Choosing operators to bound an observable: one C–N σ bond and one N–O σ bond of the molecule ClC1NO1

The molecule CH₂ClNO (SMILES ClC1NO1). Bond lengths in Å: C–N 1.40; N–O 1.43. We keep 4 electrons in 4 atom-centred combinations of RHF/6-31G orbitals, and freeze the other 36. They are 1 = sp(N→O), 2 = sp(O→N), 3 = sp(C→N), 4 = sp(N→C).

Let a_p and b_p remove an up and a down electron from orbital p, and E_pq = a_p†a_q + b_p†b_q. Then H = Σ h_pq E_pq + ½ Σ (pq|rs) (E_pq E_rs − δ_qr E_ps) is defined by these rounded integrals, with h_pq = h_qp and (pq|rs) = (qp|rs) = (rs|pq). Any others are set to zero. That can drop small repulsion integrals, apart from their mean field, which we add to h. With that and the rounding, this H is only a model of the active space. Energies are in millihartree.
h11 = −2209, h22 = −2064, h33 = −1840, h44 = −2250, h12 = −392, h13 = −167, h14 = −187, h23 = −143, h24 = −127, h34 = −484
(11|11) = 846, (11|22) = 469, (11|33) = 407, (11|44) = 735, (22|22) = 929, (22|33) = 364, (22|44) = 388, (33|33) = 784, (33|44) = 497, (44|44) = 902
(12|12) = 12, (13|13) = 3, (14|14) = 66, (23|23) = 3, (34|34) = 14
(11|12) = 8, (11|13) = 12, (11|14) = 47, (11|23) = 8, (11|24) = 11, (11|34) = −5, (22|12) = 2, (22|13) = 15, (22|14) = 42, (22|23) = 2, (22|24) = 4, (22|34) = 4, (33|12) = 6, (33|13) = 8, (33|14) = 36, (33|23) = 3, (33|24) = 5, (33|34) = 27, (44|12) = −7, (44|13) = 12, (44|14) = 38, (44|23) = 6, (44|24) = 11, (44|34) = 13
(12|14) = 7, (12|34) = 2, (13|14) = 3, (13|23) = 2, (14|23) = 4, (14|34) = 5

E₀ is the lowest energy of this finite-basis H for 4 electrons with total spin 0. ⟨H⟩ is linear in the moments γ_pq = ⟨E_pq⟩ and Γ(pq|rs) = ⟨E_pq E_rs⟩ − δ_qr γ_ps, the spin-free one- and two-electron reduced density matrices (RDMs). As H is real, we can take the state to be real, with γ_pq = γ_qp and Γ(pq|rs) = Γ(rs|pq) = Γ(qp|sr). Minimizing ⟨H⟩ over all values of the moments that meet a chosen set of necessary conditions is a semidefinite program, and gives a lower bound (the variational 2-RDM method, or bootstrap).

Our operators are the excitations E_pq, the triplet excitations M_pq = √6 b_p†a_q, the singlet pairs S_pq = b_q a_p + b_p a_q, the triplet pairs T_pq = √6 a_q a_p, the hole pairs S† and T†, and c_p = √2 a_p and c†. The square roots only clear fractions. Averaging a state over all directions of its spin leaves γ and Γ unchanged, so we always do so, for trial states too. Then γ and Γ determine the averages of our operators' products. Normal ordering gives
⟨E_pq†E_rs⟩ = δ_pr γ_qs + Γ(qp|rs)
⟨M_pq†M_rs⟩ = 3δ_pr γ_qs − Γ(qp|rs) − 2Γ(qs|rp)
⟨S_pq†S_rs⟩ = Γ(pr|qs) + Γ(ps|qr)
⟨T_pq†T_rs⟩ = Γ(pr|qs) − Γ(ps|qr)
For holes, add 2δ_pq w_rs + 2δ_rs w_pq − δ_ps w_rq − δ_rq w_ps to each Γ(pq|rs), where w = δ − γ.

The N-representability conditions that we impose are:
- Sum rules, two for the number of electrons and one for the total spin: Σ γ_pp = 4, Σ_r Γ(pq|rr) = 3γ_pq and Σ_r Γ(pr|rq) = 0.
- Box bounds: 0 ≤ γ_pp ≤ 2, 0 ≤ Γ(pp|qq) ≤ 4, and any other γ is within ±1 and Γ within ±2.
- ⟨A†A⟩ ≥ 0 for each single operator A above.
- The square O†O has ⟨O†O⟩ ≥ 0 for every real combination O of the operators in a chosen basis, so that their moment matrix ⟨A†B⟩ is positive semidefinite. It has a block for each type of operator, and the constant 1 counts as type E. Complete blocks give the P (S, T), Q (S†, T†) and G (E, M) conditions.

This H is small enough to diagonalize, so we do that first. To make a trial state, we take the main kets of the exact lowest state, and optimize and round their amplitudes. This trial state, which we don't normalize, gives an upper bound. In its kets, pq creates the singlet pair a_p†b_q† + a_q†b_p†, and pp creates a_p†b_p†.
ψ = 100|12 34⟩ + 93|22 44⟩ + 89|12 44⟩ + 87|22 34⟩ + 73|12 33⟩ + 64|11 34⟩ + 56|22 33⟩ + 54|11 33⟩ + 52|11 44⟩ − 13|24 33⟩ + 11|23 44⟩ − 8|14 33⟩ − 7|13 22⟩ + 6|13 44⟩ − 5|14 22⟩ + 5|14 23⟩ − 4|11 22⟩
Its energy is U ≈ −6910.090, and its correlation energy, counted from the determinant of its most occupied natural orbitals, is 50. The orbitals hold 0.87, 1.12, 0.91 and 1.10 electrons. By the gap we mean U minus the lower bound, and by a gain or loss a rise or fall of the lower bound. We also solve with complete blocks beforehand, and use that bound and E₀ to judge our progress and decide when to stop.

We want to bound X = 0.5Γ(33|33) in the lowest state with this number and spin. It is the probability that orbital 3 holds two electrons, and is 0.162 in ψ. That lowest state has ⟨H⟩ ≤ U, so we add that to the conditions, and find the least and the greatest X that they allow. We start from 10 operators, and add 17 by a greedy search for the energy's bound. That gives this basis:
Complete blocks: S, c†
Block E: E11, E22, E43, E44
Block M: M13, M14, M24, M31, M33, M34, M41
Block S†: S12†, S22†

We first find the interval that complete blocks allow, so that we can stop if ours gets nearly as narrow. At each step we look for single operators or groups of up to three that would rule out the solution at either end, and shortlist them by cheap estimates that use ψ. We try each candidate by solving for both ends again, and keep the one that narrows the interval most per operator. Those that we show or work through are picked afterwards: the winner, the best for each end and for the energy, and a sample that favours the better ones. We give each with the lowest eigenvalue that its block would have at each end's solution, and with what it would gain for the energy's own lower bound. The ends are rounded outwards, and their rises and falls follow from the rounded ends. Choices are made before rounding, and ties or very near ties are broken arbitrarily. Gains, losses and computed bounds follow from the rounded gaps, so a very small gain or loss shows as zero. Moments, matrix entries, weights and other diagnostics are each rounded from unrounded values, so they can disagree in the last digits, or show as zero when small. Numbers are computed in floating point unless they are called proved. Proved bounds are also rounded outwards, and the proof rounds U up. By the minimizer we mean the optimal moments, taken near their analytic centre if they aren't unique.

Step 1. Now 0.000 ≤ X ≤ 0.354, and the gap is 94.4. We try 26 candidates, and show 8.
The solution with the least X has Γ(11|44) = 0.49 (0.92 in ψ), γ44 = 1.293 (1.10 in ψ), γ11 = 0.804, Γ(11|11) = 0.14 and Γ(44|44) = 0.94. For O = E11 + 0.7 E44 − 1.7,
⟨O†O⟩ = [γ11 + Γ(11|11)] + 0.49[γ44 + Γ(44|44)] + 2.89 + 1.4Γ(11|44) − 3.4γ11 − 2.38γ44 = 0.94 + 1.09 + 2.89 + 0.69 − 2.73 − 3.08 = −0.20, against 0.51 in ψ.
add | eigenvalue at the least X | at the greatest | rise of the least X | fall of the greatest | gain for the energy
1 | −0.11 | −0.020 | 0.021 | 0.002 | 27.9
E33 | −0.53 | −0.044 | 0.021 | 0.002 | 27.9
E34 | −0.026 | −0.22 | 0.000 | 0.024 | 3.0
E42 | −0.77 | −0.45 | 0.000 | 0.004 | 0.4
M11 | −0.070 | −0.20 | 0.000 | 0.009 | 5.2
M23 | −0.94 | −1.0 | 0.000 | 0.010 | 5.2
M32, M43 | −1.3 | −1.4 | 0.000 | 0.015 | 10.4
S13† | −0.31 | −0.15 | 0.000 | 0.002 | 0.7
We keep E34, which moves an electron from sp(N→C) to sp(C→N).

Step 2. Now 0.000 ≤ X ≤ 0.330, and the gap is 91.4. We try 27 candidates, and show 6.
The solution with the least X has Γ(24|43) = −0.97 (−0.09 in ψ; coefficient 0 in ⟨H⟩), γ22 = 1.11, γ33 = 0.80, γ44 = 1.28, Γ(22|33) = 0.54, Γ(23|23) = 0, Γ(23|32) = 0.10, Γ(23|44) = 0.61 and Γ(44|44) = 0.92. For O = M44 − 0.7 M23 − 0.5 M32,
⟨O†O⟩ = [3γ44 − 3Γ(44|44)] + 0.49[3γ33 − 2Γ(22|33) − Γ(23|32)] + 0.25[3γ22 − 2Γ(22|33) − Γ(23|32)] + 2.4[Γ(23|44) + 2Γ(24|43)] − 2.1Γ(23|23) = 1.08 + 0.60 + 0.54 − 3.19 + 0.00 = −0.97, against 2.7 in ψ.
add | at the least | at the greatest | rise | fall | energy
E14 | −0.32 | −0.029 | 0.000 | 0.002 | 0.6
E33 | −0.52 | −0.12 | 0.036 | 0.022 | 48.6
E41 | −0.40 | −0.0050 | 0.000 | 0.000 | 1.2
M23, M32, M44 | −3.1 | −1.9 | 0.014 | 0.020 | 29.6
S14† | −0.095 | −0.10 | 0.000 | 0.003 | 0.2
S33†, S34† | −0.62 | −0.014 | 0.010 | 0.000 | 19.9
We keep E33, which counts the electrons in sp(C→N).

Step 3. Now 0.036 ≤ X ≤ 0.308, and the gap is 42.8. We try 27 candidates, and show 7.
The solution with the greatest X has Γ(33|33) = 0.61 (0.32 in ψ) and γ44 = 0.89 (1.10 in ψ). For A = M33, B = M44, C = M13 and D = M24,
⟨A†A⟩ = 3γ33 − 3Γ(33|33) = 1.48
⟨A†B⟩ = −Γ(33|44) − 2Γ(34|43) = −1.58, ⟨B†B⟩ = 3γ44 − 3Γ(44|44) = 1.52
⟨A†C⟩ = −3Γ(13|33) = −0.50, ⟨B†C⟩ = −Γ(13|44) − 2Γ(14|43) = −0.14, ⟨C†C⟩ = 3γ33 − 2Γ(11|33) − Γ(13|31) = 1.68
⟨A†D⟩ = −2Γ(23|34) − Γ(24|33) = −0.38, ⟨B†D⟩ = −3Γ(24|44) = 0.07, ⟨C†D⟩ = −2Γ(12|43) − Γ(13|42) = −1.04, ⟨D†D⟩ = 3γ44 − 2Γ(22|44) − Γ(24|42) = 1.09
So O = A + 0.8B + 0.6C + 0.6D has ⟨O†O⟩ = −1.0, against 0.11 in ψ.
add | at the least | at the greatest | rise | fall | energy
E31 | −0.13 | −0.11 | 0.001 | 0.008 | 1.4
M23 | −2.0 | −1.1 | 0.007 | 0.012 | 5.4
M32, M44 | −3.0 | −1.2 | 0.017 | 0.030 | 11.7
M44 | −1.2 | −0.62 | 0.010 | 0.018 | 5.5
S14† | −0.12 | −0.053 | 0.001 | 0.002 | 0.1
S33† | −0.053 | −0.0073 | 0.002 | 0.000 | 1.3
T13, T24 | −1.9 | −1.8 | 0.004 | 0.008 | 3.7
We keep M44, which flips the spin in sp(N→C).

Step 4. Now 0.046 ≤ X ≤ 0.290, and the gap is 37.3. We try 23 candidates, and show 7.
The solution with the greatest X has Γ(12|34) = 2 (0.99 in ψ; coefficient 4 in ⟨H⟩), γ11 = 0.93, γ44 = 0.89, Γ(12|21) = 0.67 and Γ(34|43) = 0.52. For O = E21 − E34,
⟨O†O⟩ = [γ11 + Γ(12|21)] + [γ44 + Γ(34|43)] − 2Γ(12|34) = 1.60 + 1.41 − 4.00 = −0.99, against 1.2 in ψ.
add | at the least | at the greatest | rise | fall | energy
E12 | −0.78 | −0.65 | 0.006 | 0.007 | 3.6
E21 | −0.62 | −0.74 | 0.005 | 0.015 | 6.4
E32, E41 | −1.0 | −0.90 | 0.007 | 0.011 | 6.0
M23, M32 | −2.5 | −1.9 | 0.011 | 0.018 | 8.5
M32 | −1.6 | −1.3 | 0.007 | 0.012 | 6.2
M42 | −0.32 | −0.18 | 0.002 | 0.003 | 1.8
S33† | −0.038 | −0.067 | 0.002 | 0.002 | 1.1
We keep E21, which moves an electron from sp(N→O) to sp(O→N).

Step 5. Now 0.051 ≤ X ≤ 0.275, and the gap is 30.9. We try 25 candidates, and show 10.
The solution with the greatest X has Γ(13|24) = 0.64 (0.01 in ψ; coefficient 0 in ⟨H⟩), Γ(14|23) = −0.38 (0.00 in ψ; coefficient 8 in ⟨H⟩), Γ(11|22) = 0.65, Γ(12|21) = 0.65, Γ(33|44) = 0.55 and Γ(34|43) = 0.53. For O = T12 − T34,
⟨O†O⟩ = [Γ(11|22) − Γ(12|21)] + [Γ(33|44) − Γ(34|43)] − 2[Γ(13|24) − Γ(14|23)] = 0.00 + 0.02 − 2.04 = −2.02, against 0.01 in ψ.
add | at the least | at the greatest | rise | fall | energy
E12 | −0.18 | −0.040 | 0.003 | 0.012 | 1.8
E14 | −0.0019 | −0.014 | 0.000 | 0.003 | 1.1
E41 | −0.026 | −0.0052 | 0.001 | 0.001 | 0.6
M21 | −0.051 | −0.020 | 0.000 | 0.001 | 0.3
M23, M32, M42 | −1.7 | −1.1 | 0.015 | 0.020 | 8.8
M32 | −1.1 | −0.73 | 0.003 | 0.004 | 1.6
S23† | −0.042 | −0.015 | 0.001 | 0.001 | 0.6
S33†, S34† | −0.46 | −0.34 | 0.002 | 0.004 | 1.2
S44† | −0.15 | −0.017 | 0.001 | 0.002 | 0.9
T12, T34 | −1.6 | −1.0 | 0.001 | 0.003 | 0.7
We keep E12, which moves an electron from sp(O→N) to sp(N→O).

Step 6. Now 0.054 ≤ X ≤ 0.263, and the gap is 29.08. We try 23 candidates, and show 8.
The solution with the greatest X has Γ(23|24) = 0.17 (−0.01 in ψ; coefficient 0 in ⟨H⟩) and Γ(23|23) = 0.13 (0.00 in ψ; coefficient 3 in ⟨H⟩). For A = M32, B = M42 and C = M23,
⟨A†A⟩ = 3γ22 − 2Γ(22|33) − Γ(23|32) = 1.63
⟨A†B⟩ = −2Γ(22|34) − Γ(23|42) = −1.59, ⟨B†B⟩ = 3γ22 − 2Γ(22|44) − Γ(24|42) = 1.59
⟨A†C⟩ = −3Γ(23|23) = −0.39, ⟨B†C⟩ = −3Γ(23|24) = −0.50, ⟨C†C⟩ = 3γ33 − 2Γ(22|33) − Γ(23|32) = 1.64
So O = A + B + 0.5C has ⟨O†O⟩ = −0.44, against 0.45 in ψ.
add | at the least | at the greatest | rise | fall | energy
E23 | −0.12 | −0.018 | 0.005 | 0.001 | 1.63
E31 | −0.018 | −0.022 | 0.002 | 0.004 | 2.24
E41 | −0.019 | −0.0083 | 0.001 | 0.002 | 0.28
M23 | −1.0 | −0.81 | 0.001 | 0.005 | 1.47
M23, M32, M42 | −1.7 | −1.5 | 0.019 | 0.025 | 11.97
M32 | −1.1 | −1.0 | 0.003 | 0.008 | 2.10
S11† | −0.046 | −0.049 | 0.004 | 0.009 | 3.68
S13† | −0.069 | −0.0070 | 0.002 | 0.001 | 0.45
We keep M23, M32 and M42.

Step 7. Now 0.073 ≤ X ≤ 0.238, and the gap is 17.11. We try 22 candidates, and show 7.
The solution with the greatest X has γ33 = 1.05 (0.91 in ψ). For A = T34†, B = T24† and C = T13†,
⟨A†A⟩ = 6 − 3γ33 − 3γ44 + Γ(33|44) − Γ(34|43) = 0.02
⟨A†B⟩ = −3γ23 + Γ(23|44) − Γ(24|43) = −0.17, ⟨B†B⟩ = 6 − 3γ22 − 3γ44 + Γ(22|44) − Γ(24|42) = 1.44
⟨A†C⟩ = 3γ14 + Γ(13|34) − Γ(14|33) = −0.06, ⟨B†C⟩ = Γ(12|34) − Γ(14|32) = 1.48, ⟨C†C⟩ = 6 − 3γ11 − 3γ33 + Γ(11|33) − Γ(13|31) = 1.59
So O = A + 0.7B − 0.6C has ⟨O†O⟩ = −0.11, against 0.031 in ψ.
add | at the least | at the greatest | rise | fall | energy
E23 | −0.062 | −0.015 | 0.005 | 0.004 | 1.43
E31 | −0.017 | −0.017 | 0.003 | 0.005 | 1.63
E32 | −0.012 | −0.00043 | 0.001 | 0.001 | 0.30
E41 | −0.039 | −0.0070 | 0.004 | 0.003 | 1.37
M12, M22 | −0.22 | −0.15 | 0.008 | 0.005 | 2.29
M21 | −0.092 | −0.0037 | 0.003 | 0.001 | 0.45
T13†, T24†, T34† | −0.15 | −0.064 | 0.004 | 0.004 | 1.39
We keep E23, which moves an electron from sp(C→N) to sp(O→N).

Step 8. Now 0.078 ≤ X ≤ 0.234, and the gap is 15.68. We try 22 candidates, and show 8.
The solution with the greatest X has Γ(33|34) = 0.51 (0.43 in ψ; coefficient 54 in ⟨H⟩) and Γ(33|33) = 0.47 (0.32 in ψ). For A = M33, B = M43, C = M23 and D = M13,
⟨A†A⟩ = 3γ33 − 3Γ(33|33) = 1.719
⟨A†B⟩ = −3Γ(33|34) = −1.524, ⟨B†B⟩ = 3γ33 − 2Γ(33|44) − Γ(34|43) = 1.415
⟨A†C⟩ = −3Γ(23|33) = −0.153, ⟨B†C⟩ = −Γ(23|34) − 2Γ(24|33) = 0.027, ⟨C†C⟩ = 3γ33 − 2Γ(22|33) − Γ(23|32) = 1.533
⟨A†D⟩ = −3Γ(13|33) = −0.110, ⟨B†D⟩ = −Γ(13|34) − 2Γ(14|33) = 0.098, ⟨C†D⟩ = −2Γ(12|33) − Γ(13|32) = −1.475, ⟨D†D⟩ = 3γ33 − 2Γ(11|33) − Γ(13|31) = 1.572
So O = A + B + 0.8C + 0.7D has ⟨O†O⟩ = −0.033, against 0.091 in ψ.
add | at the least | at the greatest | rise | fall | energy
E13 | −0.037 | −0.012 | 0.004 | 0.001 | 0.91
E14 | −0.041 | −0.022 | 0.002 | 0.002 | 0.78
E14, E24 | −0.068 | −0.023 | 0.010 | 0.006 | 2.72
E31 | −0.016 | −0.011 | 0.003 | 0.003 | 1.58
E31, E41 | −0.10 | −0.040 | 0.006 | 0.004 | 2.19
E32 | −0.015 | −0.0055 | 0.004 | 0.002 | 1.44
M11, M12 | −0.19 | −0.078 | 0.005 | 0.002 | 1.56
M43 | −0.049 | −0.021 | 0.002 | 0.001 | 0.54
We keep E14 and E24.

Step 9. Now 0.0887 ≤ X ≤ 0.2277, and the gap is 12.96. We try 22 candidates, and show 8.
The solution with the greatest X has γ11 = 0.897 (0.871 in ψ) and Γ(12|22) = 0.533 (0.552 in ψ; coefficient 4 in ⟨H⟩). For A = S12†, B = S22† and C = S11†,
⟨A†A⟩ = 2 − γ11 − γ22 + Γ(11|22) + Γ(12|21) = 1.258
⟨A†B⟩ = −2γ12 + 2Γ(12|22) = −0.825, ⟨B†B⟩ = 4 − 4γ22 + 2Γ(22|22) = 0.542
⟨A†C⟩ = −2γ12 + 2Γ(11|12) = −1.089, ⟨B†C⟩ = 2Γ(12|12) = 0.674, ⟨C†C⟩ = 4 − 4γ11 + 2Γ(11|11) = 0.94
So O = A + 0.7B + 0.6C has ⟨O†O⟩ = −0.034, against 0.0028 in ψ.
add | at the least | at the greatest | rise | fall | energy
E13 | −0.060 | −0.020 | 0.0086 | 0.0074 | 3.17
E32 | −0.0082 | −0.0050 | 0.0038 | 0.0025 | 1.41
M11, M21 | −0.11 | −0.052 | 0.0048 | 0.0044 | 1.77
M12, M21 | −0.13 | −0.039 | 0.0049 | 0.0034 | 1.68
M12, M21, M43 | −0.16 | −0.053 | 0.0112 | 0.0071 | 3.52
M22 | −0.0040 | −0.0061 | 0.0005 | 0.0005 | 0.13
S11† | −0.031 | −0.019 | 0.0056 | 0.0055 | 2.50
S11†, S23†, S24† | −0.032 | −0.042 | 0.0057 | 0.0062 | 2.59
We keep E13, which moves an electron from sp(C→N) to sp(N→O).

Step 10. Now 0.0973 ≤ X ≤ 0.2203, and the gap is 9.79. We try 21 candidates, and show 5.
The solution with the least X has γ22 = 1.137 (1.123 in ψ). For A = S22†, B = S12† and C = S13†,
⟨A†A⟩ = 4 − 4γ22 + 2Γ(22|22) = 0.468
⟨A†B⟩ = −2γ12 + 2Γ(12|22) = −0.764, ⟨B†B⟩ = 2 − γ11 − γ22 + Γ(11|22) + Γ(12|21) = 1.247
⟨A†C⟩ = 2Γ(12|32) = 0.112, ⟨B†C⟩ = −γ23 + Γ(11|23) + Γ(12|31) = −0.02, ⟨C†C⟩ = 2 − γ11 − γ33 + Γ(11|33) + Γ(13|31) = 0.79
So O = A + 0.6B − 0.1C has ⟨O†O⟩ = −0.012, against 0.0070 in ψ.
add | at the least | at the greatest | rise | fall | energy
E31 | −0.014 | −0.0079 | 0.0094 | 0.0045 | 2.21
E42 | −0.012 | −0.0067 | 0.0065 | 0.0039 | 1.70
M12 | −0.0030 | −0.011 | 0.0005 | 0.0006 | 0.10
M21 | −0.0070 | −0.023 | 0.0003 | 0.0013 | 0.07
S13† | −0.0086 | −0.0040 | 0.0022 | 0.0009 | 0.64
We keep E31, which moves an electron from sp(N→O) to sp(C→N).

Step 11. Now 0.1067 ≤ X ≤ 0.2158, and the gap is 7.58. We try 22 candidates, and show 8.
The solution with the greatest X has Γ(22|22) = 0.47 (0.51 in ψ) and Γ(12|22) = 0.538 (0.552 in ψ; coefficient 4 in ⟨H⟩). For A = S12†, B = S22† and C = S11†,
⟨A†A⟩ = 2 − γ11 − γ22 + Γ(11|22) + Γ(12|21) = 1.253
⟨A†B⟩ = −2γ12 + 2Γ(12|22) = −0.818, ⟨B†B⟩ = 4 − 4γ22 + 2Γ(22|22) = 0.534
⟨A†C⟩ = −2γ12 + 2Γ(11|12) = −1.098, ⟨B†C⟩ = 2Γ(12|12) = 0.676, ⟨C†C⟩ = 4 − 4γ11 + 2Γ(11|11) = 0.97
So O = A + 0.8B + 0.6C has ⟨O†O⟩ = −0.033, against 0.0079 in ψ.
add | at the least | at the greatest | rise | fall | energy
E32 | −0.0076 | −0.0087 | 0.0028 | 0.0041 | 0.95
E41 | −0.012 | −0.014 | 0.0017 | 0.0035 | 0.65
M11 | −0.0019 | −0.0016 | 0.0002 | 0.0001 | 0.02
M11, M12 | −0.043 | −0.062 | 0.0043 | 0.0041 | 1.18
M11, M12, M43 | −0.061 | −0.064 | 0.0111 | 0.0083 | 2.62
M21, M22 | −0.054 | −0.064 | 0.0044 | 0.0052 | 1.31
M22 | −0.0019 | −0.0015 | 0.0002 | 0.0001 | 0.02
S11† | −0.019 | −0.017 | 0.0034 | 0.0036 | 1.07
We keep S11†, which puts a singlet pair into sp(N→O).

Step 12. Now 0.1101 ≤ X ≤ 0.2122, and the gap is 6.51. We try 22 candidates, and show 8.
The solution with the least X has γ33 = 0.83 (0.91 in ψ). For A = M43, B = M33 and C = M12,
⟨A†A⟩ = 3γ33 − 2Γ(33|44) − Γ(34|43) = 0.650
⟨A†B⟩ = −3Γ(33|34) = −1.080, ⟨B†B⟩ = 3γ33 − 3Γ(33|33) = 1.818
⟨A†C⟩ = −Γ(12|34) − 2Γ(14|32) = −0.164, ⟨B†C⟩ = −Γ(12|33) − 2Γ(13|32) = −0.04, ⟨C†C⟩ = 3γ22 − 2Γ(11|22) − Γ(12|21) = 1.57
So O = A + 0.6B + 0.1C has ⟨O†O⟩ = −0.013, against 0.055 in ψ.
add | at the least | at the greatest | rise | fall | energy
E42 | −0.0016 | −0.0014 | 0.0004 | 0.0004 | 0.07
M11, M21 | −0.039 | −0.026 | 0.0025 | 0.0020 | 0.48
M12 | −0.0036 | −0.00091 | 0.0004 | 0.0001 | 0.05
M12, M22, M43 | −0.052 | −0.023 | 0.0095 | 0.0068 | 2.00
M12, M43 | −0.033 | −0.015 | 0.0084 | 0.0062 | 1.82
M43 | −0.017 | −0.010 | 0.0041 | 0.0029 | 0.95
S33†, S34†, S44† | −0.034 | −0.023 | 0.0037 | 0.0034 | 1.00
S44† | −0.0024 | −0.00083 | 0.0004 | 0.0003 | 0.08
We keep M12 and M43.

Step 13. Now 0.1185 ≤ X ≤ 0.2060, and the gap is 4.69. We try 19 candidates, and show 8.
The solution with the greatest X has Γ(34|44) = 0.50 (0.55 in ψ; coefficient 26 in ⟨H⟩) and Γ(44|44) = 0.45 (0.52 in ψ). For A = S44†, B = S11†, C = S34† and D = S12†,
⟨A†A⟩ = 4 − 4γ44 + 2Γ(44|44) = 0.811
⟨A†B⟩ = 2Γ(14|14) = −0.061, ⟨B†B⟩ = 4 − 4γ11 + 2Γ(11|11) = 0.984
⟨A†C⟩ = −2γ34 + 2Γ(34|44) = −0.951, ⟨B†C⟩ = 2Γ(13|14) = −0.026, ⟨C†C⟩ = 2 − γ33 − γ44 + Γ(33|44) + Γ(34|43) = 1.131
⟨A†D⟩ = 2Γ(14|24) = 0.003, ⟨B†D⟩ = −2γ12 + 2Γ(11|12) = −1.094, ⟨C†D⟩ = Γ(13|24) + Γ(14|23) = 0.063, ⟨D†D⟩ = 2 − γ11 − γ22 + Γ(11|22) + Γ(12|21) = 1.245
So O = A + 0.8B + 0.8C + 0.7D has ⟨O†O⟩ = −0.028, against 0.031 in ψ.
add | at the least | at the greatest | rise | fall | energy
E32 | −0.0043 | −0.0040 | 0.0016 | 0.0022 | 0.40
E41 | −0.0058 | −0.0056 | 0.0014 | 0.0022 | 0.36
M21 | −0.028 | −0.014 | 0.0019 | 0.0012 | 0.36
S13†, S34†, S44† | −0.040 | −0.020 | 0.0025 | 0.0027 | 0.53
S24† | −0.00037 | −0.00087 | 0.0001 | 0.0002 | 0.04
S33† | −0.0010 | −0.0021 | 0.0003 | 0.0008 | 0.12
S34†, S44† | −0.035 | −0.015 | 0.0017 | 0.0015 | 0.31
S44† | −0.0064 | −0.0027 | 0.0013 | 0.0010 | 0.24
We keep E32, which moves an electron from sp(O→N) to sp(C→N).

Step 14. Now 0.1201 ≤ X ≤ 0.2038, and the gap is 4.29. We try 18 candidates, and show 7.
The solution with the greatest X has γ44 = 1.03 (1.10 in ψ) and Γ(14|42) = −0.49 (−0.52 in ψ; coefficient 0 in ⟨H⟩). For A = M34, B = M44, C = M21 and D = M12,
⟨A†A⟩ = 3γ44 − 2Γ(33|44) − Γ(34|43) = 1.367
⟨A†B⟩ = −3Γ(34|44) = −1.5198, ⟨B†B⟩ = 3γ44 − 3Γ(44|44) = 1.713
⟨A†C⟩ = −Γ(12|34) − 2Γ(14|32) = −0.0838, ⟨B†C⟩ = −Γ(12|44) − 2Γ(14|42) = −0.003, ⟨C†C⟩ = 3γ11 − 2Γ(11|22) − Γ(12|21) = 0.793
⟨A†D⟩ = −Γ(12|43) − 2Γ(13|42) = 0.066, ⟨B†D⟩ = −Γ(12|44) − 2Γ(14|42) = −0.003, ⟨C†D⟩ = −3Γ(12|12) = −1.051, ⟨D†D⟩ = 3γ22 − 2Γ(11|22) − Γ(12|21) = 1.473
So O = A + 0.9B + 0.7C + 0.5D has ⟨O†O⟩ = −0.018, against 0.025 in ψ.
add | at the least | at the greatest | rise | fall | energy
E41 | −0.0043 | −0.0028 | 0.0006 | 0.0008 | 0.11
E42 | −0.0068 | −0.0041 | 0.0009 | 0.0011 | 0.20
M11 | −0.012 | −0.011 | 0.0012 | 0.0010 | 0.23
M21 | −0.030 | −0.017 | 0.0034 | 0.0022 | 0.59
M22 | −0.013 | −0.011 | 0.0012 | 0.0010 | 0.23
S13† | −0.000002 | −0.00022 | 0.0000 | 0.0001 | 0.01
S24†, S34†, S44† | −0.036 | −0.015 | 0.0027 | 0.0020 | 0.45
We keep M21, which moves an electron from sp(N→O) to sp(O→N) and flips its spin.

We have added 18 operators. We stop here to keep the program small. A greedy search for the energy's bound, in which we allow larger groups, would have added the constant, E12, E13, E14, E21, E23, E24, E31, E33, E34, M21, M23, M32, M42, M43, M44, S11† and S13† instead.
basis | least X | greatest X | energy's gap
chosen for X | 0.123 | 0.202 | 3.70
chosen for the energy | 0.118 | 0.206 | 4.62
complete | 0.135 | 0.188 | 1.698

For a proof, we bound H + fX from below with our basis, where 1/|f| is about the multiplier of the energy condition at each end. The certificates, rounded to rational numbers and verified in exact arithmetic, prove that in every state with this number and spin:
⟨H⟩ + 210X ≥ −6884.16, so ⟨H⟩ ≤ −6910.09 gives X ≥ 0.123.
⟨H⟩ − 170X ≥ −6944.36, so ⟨H⟩ ≤ −6910.09 gives X ≤ 0.202.
So we have proved 0.123 ≤ X ≤ 0.202 in the lowest state of this H with this number and spin. The exact state from our earlier diagonalization has X ≈ 0.163.